LiHe⁴⁺ at a bond length of 10, lowest δ state: bounding the mean distance from the nucleus of charge 3 from both sides by a moment bootstrap

An electron moves around two fixed nuclei on the z axis: A, of charge 3, at z = −5, and B, of charge 2, at z = 5. Its distances are a from A and b from B. E is the lowest level with angular momentum 2 about the z axis. In atomic units, without the constant Coulomb energy between A and B,
  H = −∇²/2 + V, with V = −3/a − 2/b.
Take it as known from a trial state that E ≤ −0.695204. The trial state's other means are not bounds, however. The task is to bound the mean distance from the nucleus of charge 3 in the exact state, without a basis set.

Use the prolate spheroidal coordinates λ = (a + b)/10 and μ = (a − b)/10, and let p = λ² − μ², so that λ ≥ 1, −1 ≤ μ ≤ 1 and V = μ/(5p) − λ/p. The lowest state is unique and has no nodes beyond those that its symmetry forces, so it is χ times a function of λ and μ, where χ = (x + iy)². As ∇²χ = 0, ∇²(χf) = χΔf, where Δf = ∇²f + 2∇χ·∇f/χ. Then
  |∇λ|² = (λ² − 1)/(25p), |∇μ|² = (1 − μ²)/(25p), ∇λ·∇μ = 0, Δλ = 6λ/(25p), Δμ = −6μ/(25p).
The quantity to bound is the mean of O = 5λ + 5μ. In the trial state, which comes from a large variational calculation, this mean is about 3.49 (computed).

Let ψ be the lowest state, ⟨X⟩ the mean of X with weight |ψ|², and g = ∇ ln(ψ/χ). For any function f, ⟨f(H − E)⟩ = 0, which after integrating by parts reads
  ⟨f|g|²/2 + f(V − E) − Δf/4⟩ = 0.
For any vector field Y, integrating by parts gives
  ⟨Y·g + div Y/2⟩ = 0,
where div includes the weight |χ|², so that div(h∇v) = ∇h·∇v + hΔv. Here Y and ∇f must stay bounded near the charges, have no jumps, and grow at most like a power, so that no boundary term is left. The bootstrap keeps a few of these identities, forgets that they come from a wave function, and allows any probability distribution of the configuration and of g that satisfies them. The bound is the most extreme mean of any allowed distribution. An identity that this distribution already satisfies can't improve it alone. One that it violates may not either, if other distributions tie with it. To prove a bound, add the identities with multipliers, so that f and Y become sums. Completing the square in g gives
  ⟨f(V − E) − Δf/4 + div Y/2 − |Y|²/(2f)⟩ ≤ 0, provided that f ≥ 0.
As f ≥ 0, this stays true with E raised to −0.695204. Call the function in these brackets U. Then if O + U ≥ C everywhere, ⟨O⟩ ≥ C, and if O − U ≤ C everywhere, ⟨O⟩ ≤ C. “Proved” means that this was verified rigorously for all configurations by Bernstein subdivision. Proved bounds are rounded outwards. Limits are for ε → 0⁺, and a vanishing probability can still add to a mean that is large there. The distributions are rounded, so they meet even the kept identities only to within about 3% of their terms.

Each round scans a list of 26 simple identities for single additions, taking each f with its matching Y. It also looks for groups, by adding all the identities up to some degree and, if they gain, dropping the least useful in turn. It sets aside additions that gain too little, are numerically doubtful, or would bring more than 6 new identities or 14 in all. Of the rest it keeps the one with the largest estimate of ln(old gap/new gap)/(n + 1), even if another has a better bound. Here n is the number of identities added, and the gap is to the trial state's mean of O. Any other additions shown are picked afterwards, and only if their bounds are worse and don't nearly tie. The tests on the distributions also come afterwards, and play no part in the choice.

First the lower bound. Start with (1) and (2):
  (1) f = 1: ⟨|g|²⟩/2 + ⟨μ/p⟩/5 − ⟨λ/p⟩ − E = 0.
  (2) Y = ∇λ: ⟨∇λ·g⟩ + 3⟨λ/p⟩/25 = 0.
With f = 0.06 and Y = ∇λ, ⟨O⟩ ≥ 0.4 is proved.

Round 1. Some of the candidate identities:
  (3) f = λ: ⟨λ|g|²⟩/2 − 3⟨λ/p⟩/50 − ⟨λ²/p⟩ + ⟨λμ/p⟩/5 − E⟨λ⟩ = 0.
  (4) Y = λ∇λ: ⟨λ∇λ·g⟩ + 7⟨λ²/p⟩/50 − ⟨1/p⟩/50 = 0.
  (5) Y = ∇μ: ⟨∇μ·g⟩ − 3⟨μ/p⟩/25 = 0.
  (6) Y = λ∇μ: ⟨λ∇μ·g⟩ − 3⟨λμ/p⟩/25 = 0.
  (7) Y = μ∇μ: ⟨μ∇μ·g⟩ + ⟨1/p⟩/50 − 7⟨μ²/p⟩/50 = 0.
Adding identities to those kept so far would give (computed):
  (3) and (4): ⟨O⟩ ≥ 0.5
  (5): ⟨O⟩ ≥ 1.1
  (6): ⟨O⟩ ≥ 1.2
  (7): ⟨O⟩ ≥ 2.2
Keep (7). With f = 6 and Y = 40∇λ − 40μ∇μ, ⟨O⟩ ≥ 2.16 is proved.

Round 2. Some of the candidate identities:
  (8) Y = μ∇λ: ⟨μ∇λ·g⟩ + 3⟨λμ/p⟩/25 = 0.
  (9) f = μ: ⟨μ|g|²⟩/2 + 3⟨μ/p⟩/50 − ⟨λμ/p⟩ + ⟨μ²/p⟩/5 − E⟨μ⟩ = 0.
Adding identities to those kept so far would give (computed):
  (8): no gain (meaning under about 1% of what is left to gain)
  (5): ⟨O⟩ ≥ 2.44
  (3) and (4): ⟨O⟩ ≥ 2.32
  (3), (4), (6), (8) and (9): ⟨O⟩ ≥ 3.26
  (8) and (9): ⟨O⟩ ≥ 2.38
Keep (3), (4), (6), (8) and (9). Leaving one of them out would give, for example (computed):
  (3), (6), (8) and (9) alone: ⟨O⟩ ≥ 2.99
  (3), (4), (8) and (9) alone: ⟨O⟩ ≥ 2.50
With f = 15.2 + 15.41λ − 28.9μ and Y = (65.6 + 110λ − 150μ)∇λ + (120λ − 147μ)∇μ, ⟨O⟩ ≥ 3.25 is proved.
The allowed distribution with the smallest ⟨O⟩ is left out, because once rounded it would make an addition that gains look useless.

Round 3. Some of the candidate identities:
  (10) f = λ³: ⟨λ³|g|²⟩/2 + 3⟨λ/p⟩/50 − 6⟨λ³/p⟩/25 − ⟨λ⁴/p⟩ + ⟨λ³μ/p⟩/5 − E⟨λ³⟩ = 0.
  (11) Y = λ³∇λ: ⟨λ³∇λ·g⟩ + 9⟨λ⁴/p⟩/50 − 3⟨λ²/p⟩/50 = 0.
  (12) Y = λμ∇λ: ⟨λμ∇λ·g⟩ + 7⟨λ²μ/p⟩/50 − ⟨μ/p⟩/50 = 0.
  (13) Y = λμ∇μ: ⟨λμ∇μ·g⟩ + ⟨λ/p⟩/50 − 7⟨λμ²/p⟩/50 = 0.
  (14) Y = λ²∇μ: ⟨λ²∇μ·g⟩ − 3⟨λ²μ/p⟩/25 = 0.
Adding identities to those kept so far would give (computed):
  (10) and (11): ⟨O⟩ ≥ 3.357
  (5): ⟨O⟩ ≥ 3.294
  (12): no gain
  (13): no gain
  (14): ⟨O⟩ ≥ 3.265
Keep (10) and (11). With f = 23.54 + 17.8λ − 41.2μ + 0.4λ³ and Y = (83.31 + 144λ − 220μ + λ³)∇λ + (150λ − 220μ)∇μ, ⟨O⟩ ≥ 3.353 is proved.
The allowed distribution with the smallest ⟨O⟩ is about this one (computed), which no wave function has:
  probability 0.631 at λ = 1.268, μ = −0.72 (2.7 from A), with g = −5.57∇λ − 4.55∇μ
  probability 0.3 at λ = 1.587, μ = −0.71 (4.4 from A), with g = −5.71∇λ − 4.77∇μ
  probability 0.053 at λ = 1, μ = −0.1 (between A and B, 4.5 from A), with g = −5.46∇λ − 3.75∇μ
  probability 0.012 at λ = 1.07, μ = −1 (on the axis, 0.35 from A), with g = −5.44∇λ − 4.51∇μ
  probability 0.004 at λ = 2.4, μ = 1 (on the axis, 7.0 from B), with g = −7.28∇λ − 4.58∇μ

Round 4. Some of the candidate identities, tested on this distribution with E = −0.695204:
  (5) as above.
    Here the left side is −0.0728 + 0.0732 ≈ 0.0004.
  (13) as above.
    Here the left side is 0.0630 + 0.0223 − 0.0827 ≈ 0.0026.
  (15) f = λμ: ⟨λμ|g|²⟩/2 + ⟨λμ²/p⟩/5 − ⟨λ²μ/p⟩ − E⟨λμ⟩ = 0.
    Here the left side is −0.51 + 0.12 + 1.03 − 0.64 ≈ 0.00.
  (16) Y = λ²∇λ: ⟨λ²∇λ·g⟩ + 4⟨λ³/p⟩/25 − ⟨λ/p⟩/25 = 0.
    Here the left side is −0.266 + 0.311 − 0.045 ≈ 0.000.
Adding identities to those kept so far would give (computed):
  (16): no gain
  (5), (13) and (15): ⟨O⟩ ≥ 3.432
  (5): ⟨O⟩ ≥ 3.381
Keep (5), (13) and (15). Leaving one of them out would give, for example (computed):
  (5) and (13) alone: ⟨O⟩ ≥ 3.406
  (5) and (15) alone: ⟨O⟩ ≥ 3.400
With f = 77.525 − 7.8λ − 61.82μ + 3λμ + 0.4λ³ and Y = (358 + 22λ − 290μ − 2λ³)∇λ + (240 + 20λ − 351.7μ + 24λμ)∇μ, ⟨O⟩ ≥ 3.429 is proved.

Now the upper bound. Start with (1) and (2).
No bound is found with these alone, so the search first adds (3) and (7).
With f = 30 + 10λ and Y = 220∇λ − 230μ∇μ, ⟨O⟩ ≤ 5.7 is proved.
The allowed distribution with the largest ⟨O⟩ is about this one (computed), which no wave function has:
  probability 0.67 at λ = 1.259, μ = −0.74 (2.6 from A), with g = −5.17∇λ − 4∇μ
  probability 0.33 at λ = 1.702, μ = 0.65 (5.3 from B), with g = −4.68∇λ + 3.18∇μ

Round 1. Some of the candidate identities, tested on this distribution with E = −0.695204:
  (4) as above.
    Here the left side is −0.179 + 0.197 − 0.016 ≈ 0.002.
  (8) as above.
    Here the left side is 0.0270 − 0.0545 ≈ −0.0275.
Adding identities to those kept so far would give (computed):
  (4): ⟨O⟩ ≤ 5.17
  (4) and (8): ⟨O⟩ ≤ 4.71
  (8): ⟨O⟩ ≤ 5.04
Keep (4) and (8). With f = 15.9 + 14.5λ and Y = (86 + 60λ − 26μ)∇λ − 180μ∇μ, ⟨O⟩ ≤ 4.72 is proved.
The allowed distribution with the largest ⟨O⟩ is about this one (computed), which no wave function has:
  probability 0.674 at λ = 1.335, μ = −0.73 (3.0 from A), with g = −5.25∇λ − 3.73∇μ
  probability 0.14 at λ = 1.298, μ = −0.73 (2.8 from A), with g = −5.27∇λ − 3.78∇μ
  probability 0.12 at λ = 2.1, μ = 0.7 (7.0 from B), with g = −4.18∇λ + 2.72∇μ
  probability 0.063 at λ = 1, μ = 0.58 (between A and B, 2.1 from B), with g = −4.31∇λ + 3.43∇μ
  probability 0.003 at λ = 4, μ = 1 (on the axis, 15 from B), with g = −4.06∇λ + 2.44∇μ

Round 2. Some of the candidate identities, tested on this distribution with E = −0.695204:
  (5) as above.
    Here the left side is −0.0358 + 0.0487 ≈ 0.0129.
  (17) f = μ²: ⟨μ²|g|²⟩/2 − ⟨1/p⟩/50 + 7⟨μ²/p⟩/50 − ⟨λμ²/p⟩ + ⟨μ³/p⟩/5 − E⟨μ²⟩ = 0.
    Here the left side is 0.220 − 0.016 + 0.056 − 0.532 − 0.046 + 0.359 ≈ 0.041.
  (18) Y = μ²∇λ: ⟨μ²∇λ·g⟩ + 3⟨λμ²/p⟩/25 = 0.
    Here the left side is −0.0656 + 0.0639 ≈ −0.0017.
  (9) as above.
    Here the left side is −0.230 − 0.024 + 0.540 + 0.080 − 0.327 ≈ 0.039.
  (6) as above.
    Here the left side is −0.0491 + 0.0648 ≈ 0.0157.
  (13) as above.
    Here the left side is 0.0523 + 0.0208 − 0.0745 ≈ −0.0014.
Adding identities to those kept so far would give (computed):
  (5): ⟨O⟩ ≤ 4.54
  (17) and (18): ⟨O⟩ ≤ 4.29
  (9): ⟨O⟩ ≤ 4.57
  (6): ⟨O⟩ ≤ 4.53
  (13): ⟨O⟩ ≤ 4.65
Keep (17) and (18). Leaving one of them out would give, for example (computed):
  (17) alone: ⟨O⟩ ≤ 4.55
  (18) alone: ⟨O⟩ ≤ 4.70
With f = 16.2 + 14.4λ + 20μ² and Y = (89.8 + 60λ − 30μ + 90μ²)∇λ − 234μ∇μ, ⟨O⟩ ≤ 4.32 is proved.
The allowed distribution with the largest ⟨O⟩ is about this one (computed), which no wave function has:
  probability 0.746 at λ = 1.296, μ = −0.67 (3.1 from A), with g = −5.2∇λ − 3.58∇μ
  probability 0.09 at λ = 2.4, μ = 0.1 (12 from B), with g = −4.55∇λ + 0.46∇μ
  probability 0.085 at λ = 1.47, μ = −1 (on the axis, 2.4 from A), with g = −5.19∇λ − 4.08∇μ
  probability 0.054 at λ = 1.26, μ = 0.4 (4.3 from B), with g = −4.47∇λ + 2.49∇μ
  probability 0.025 at λ = 1, μ = 0.4 (between A and B, 3.0 from B), with g = −4.5∇λ + 2.77∇μ

Round 3. Some of the candidate identities, tested on this distribution with E = −0.695204:
  (5) as above.
    Here the left side is −0.0416 + 0.0541 ≈ 0.0125.
  (6) as above.
    Here the left side is −0.0546 + 0.0719 ≈ 0.0173.
Adding identities to those kept so far would give (computed):
  (5): ⟨O⟩ ≤ 4.00
  (6): ⟨O⟩ ≤ 3.95
Keep (6). With f = 10.65 + 21.3λ + 16μ² and Y = (58 + 100λ − 37μ + 60μ²)∇λ + (40λ − 184μ)∇μ, ⟨O⟩ ≤ 3.97 is proved.
The allowed distribution with the largest ⟨O⟩ is about this one (computed), which no wave function has:
  probability 0.815 at λ = 1.289, μ = −0.63 (3.3 from A), with g = −5.26∇λ − 3.77∇μ
  probability 0.1 at λ = 1.42, μ = −1 (on the axis, 2.1 from A), with g = −5.22∇λ − 4.23∇μ
  probability 0.058 at λ = 2.8, μ = −0.2 (13 from A), with g = −4.9∇λ − 2.1∇μ
  probability 0.021 at λ = 1.5, μ = 1 (on the axis, 2.5 from B), with g = −3.94∇λ + 2.12∇μ
  probability 0.006 at λ = 1, μ = 0.7 (between A and B, 1.5 from B), with g = −4.06∇λ + 2.23∇μ

Round 4. Some of the candidate identities, tested on this distribution with E = −0.695204:
  (12) as above.
    Here the left side is 0.103 − 0.117 + 0.010 ≈ −0.004.
  (13) as above.
    Here the left side is 0.0483 + 0.0206 − 0.0702 ≈ −0.0013.
  (19) Y = λμ²∇λ: ⟨λμ²∇λ·g⟩ + 7⟨λ²μ²/p⟩/50 − ⟨μ²/p⟩/50 = 0.
    Here the left side is −0.0816 + 0.0937 − 0.0075 ≈ 0.0046.
  (20) Y = μ²∇μ: ⟨μ²∇μ·g⟩ + ⟨μ/p⟩/25 − 4⟨μ³/p⟩/25 = 0.
    Here the left side is −0.0230 − 0.0192 + 0.0382 ≈ −0.0040.
  (5) as above.
    Here the left side is −0.0587 + 0.0577 ≈ −0.0010.
Adding identities to those kept so far would give (computed):
  (12): ⟨O⟩ ≤ 3.94
  (13): ⟨O⟩ ≤ 3.92
  (19): ⟨O⟩ ≤ 3.94
  (20): ⟨O⟩ ≤ 3.74
  (5): ⟨O⟩ ≤ 3.95
Keep (20). With f = 26.95 + 36λ − 13μ² and Y = (134 + 187λ − 36μ − 80μ²)∇λ + (140λ − 294μ − 180μ²)∇μ, ⟨O⟩ ≤ 3.76 is proved.

Together, 3.429 ≤ ⟨O⟩ ≤ 3.76.